Lowest level of a polyomino of 13 squares with free and hard walls

· · · A · ·
· · · B C D
· · E F G ·
H I J K L ·
· M · · · ·

In the union of these 13 unit squares, a particle has the energy ∫|∇ψ|² + ∮αψ², so that ∂ψ/∂n + αψ = 0 on the boundary. Here α = ∞ (hard, ψ = 0) along the bottom of D; and α = 0 (free, or Neumann) on every other wall. Bound the lowest eigenvalue λ, in the continuum. Where is the coarse lower bound's slack?

Bounds are rounded outwards (lower ones down, upper ones up). Gaps come from the printed bounds.

Along a straight run of squares, the energy per unit probability is at least the lowest level of an interval with the same length and end coefficients.

direction | runs | length | α at the ends | level ≥
along x | A, M | 1 | 0, 0 | 0
along x | BCD, EFG | 3 | 0, 0 | 0
along x | HIJKL | 5 | 0, 0 | 0
along y | ABFK | 4 | 0, 0 | 0
along y | CGL | 3 | 0, 0 | 0
along y | D | 1 | 0, ∞ | 2.4674
along y | EJ, IM | 2 | 0, 0 | 0
along y | H | 1 | 0, 0 | 0

No square's two runs are cheaper than A's, so slicing gives only λ ≥ 0.

From above, try a piecewise bilinear ψ with these corner values:

 ·  ·  ·  8  8  ·  ·
 ·  ·  ·  8  7  3  1
 ·  · 13 11  8  0  0
20 19 16 13 10  9  ·
20 19 18 14 11 10  ·
 · 19 19  ·  ·  ·  ·

Summed over A to M, ∫|∇ψ|² = (4 + 52 + 238 + 34 + 76 + 78 + 352 + 6 + 34 + 88 + 60 + 12 + 4)/6 = 173 and ∫ψ² = (2164 + 2626 + 844 + 52 + 6358 + 4008 + 1804 + 13692 + 11680 + 8416 + 5214 + 3606 + 12658)/36 = 12187/6. So λ ≤ 1038/12187 ≤ 0.08518.

Hersch's method gives each shared edge its own number p, and adds p∫ψ² over that edge to the energy on one side and −p∫ψ² on the other, which changes nothing in total. Each square then separates into intervals with these Robin coefficients at their ends (α at walls), and λ is at least the lowest square's level. The table gives each interval's two coefficients and its ground state, with rounded constants and coordinates measured within the square, and adds up the exact levels, each rounded down.

square | x ends: ground state | y ends: ground state | level ≥
A | (0, 0): 1 | (0.04, 0): cos(0.199(1−y)) | 0.0394
B | (0, 0.28): cos(0.506x) | (−0.16, −0.04): cosh(0.455(1−y) − 0.088) | 0.2557 − 0.2073 = 0.0484
C | (−0.28, 1.42): sin(0.730(1−x) + 0.47) | (−0.42, 0): cosh(0.697(1−y)) | 0.5324 − 0.4860 = 0.0464
D | (−1.42, 0): cosh(1.55(1−x)) | (∞, 0): sin(πy/2) | −2.4122 + 2.4674 = 0.0552
E | (0, 0.15): cos(0.378x) | (−0.09, 0): cosh(0.305(1−y)) | 0.1427 − 0.0928 = 0.0499
F | (−0.15, 0.16): sinh(0.118(1−x) + 0.95) | (−0.09, 0.16): cos(0.233y + 0.37) | −0.0140 + 0.0543 = 0.0403
G | (−0.16, 0): cosh(0.411(1−x)) | (−0.13, 0.42): cos(0.463y + 0.27) | −0.1690 + 0.2143 = 0.0453
H | (0, 0.04): cos(0.199x) | (0, 0): 1 | 0.0394
I | (−0.04, 0.14): cos(0.302x + 0.13) | (−0.04, 0): cosh(0.201(1−y)) | 0.0913 − 0.0406 = 0.0507
J | (−0.14, 0.11): cosh(0.214(1−x) + 0.57) | (0, 0.09): cos(0.296y) | −0.0459 + 0.0873 = 0.0414
K | (−0.11, 0.08): cosh(0.198(1−x) + 0.43) | (0, 0.09): cos(0.296y) | −0.0392 + 0.0873 = 0.0481
L | (−0.08, 0): cosh(0.287(1−x)) | (0, 0.13): cos(0.353y) | −0.0822 + 0.1245 = 0.0423
M | (0, 0): 1 | (0, 0.04): cos(0.199y) | 0.0394

Hence λ ≥ 0.0394, set by A, H and M. Subdividing tightens this. Each row below uses the optimal p on its grid for the lower bound, and Rayleigh–Ritz with piecewise biquadratic functions for the upper one. Graded parts grow as 1:3:5:… from both ends.

parts per side | numbers p | functions | lower | upper | gap/upper | time
1 | 15 | 72 | 0.0440 | 0.0703 | 37% | 6 ms
2 equal | 82 | 248 | 0.0495 | 0.0667 | 26% | 20 ms
4 graded | 372 | 912 | 0.0556 | 0.0634 | 12% | 40 ms
8 graded | 1576 | 3488 | 0.0586 | 0.0620 | 5.5% | 0.2 s
16 graded | 6480 | 13632 | 0.0600 | 0.0615 | 2.4% | 0.9 s

With undivided squares, the best p makes all 13 levels equal, and their Lagrange multipliers act as probabilities. On the best trial state the 13 inequalities have a total slack of 0.0615 − 0.0440 ≈ 0.018. The shares, uncertified, are:

square | multiplier | trial probability | slack
H | 14.1% | 16.4% | 0.1%
M | 13.5% | 15.6% | 1.2%
I | 12.7% | 14.4% | 1.4%
J | 10.0% | 10.6% | 1.6%
E | 8.8% | 8.8% | 2.9%
K | 8.0% | 7.6% | 1.9%
F | 6.8% | 6.1% | 2.3%
L | 6.9% | 5.9% | 1.4%
B | 5.4% | 4.4% | 2.2%
A | 5.4% | 4.3% | 1.0%
G | 5.2% | 3.7% | 45.9%
C | 2.8% | 2.0% | 25.1%
D | 0.4% | 0.2% | 13.0%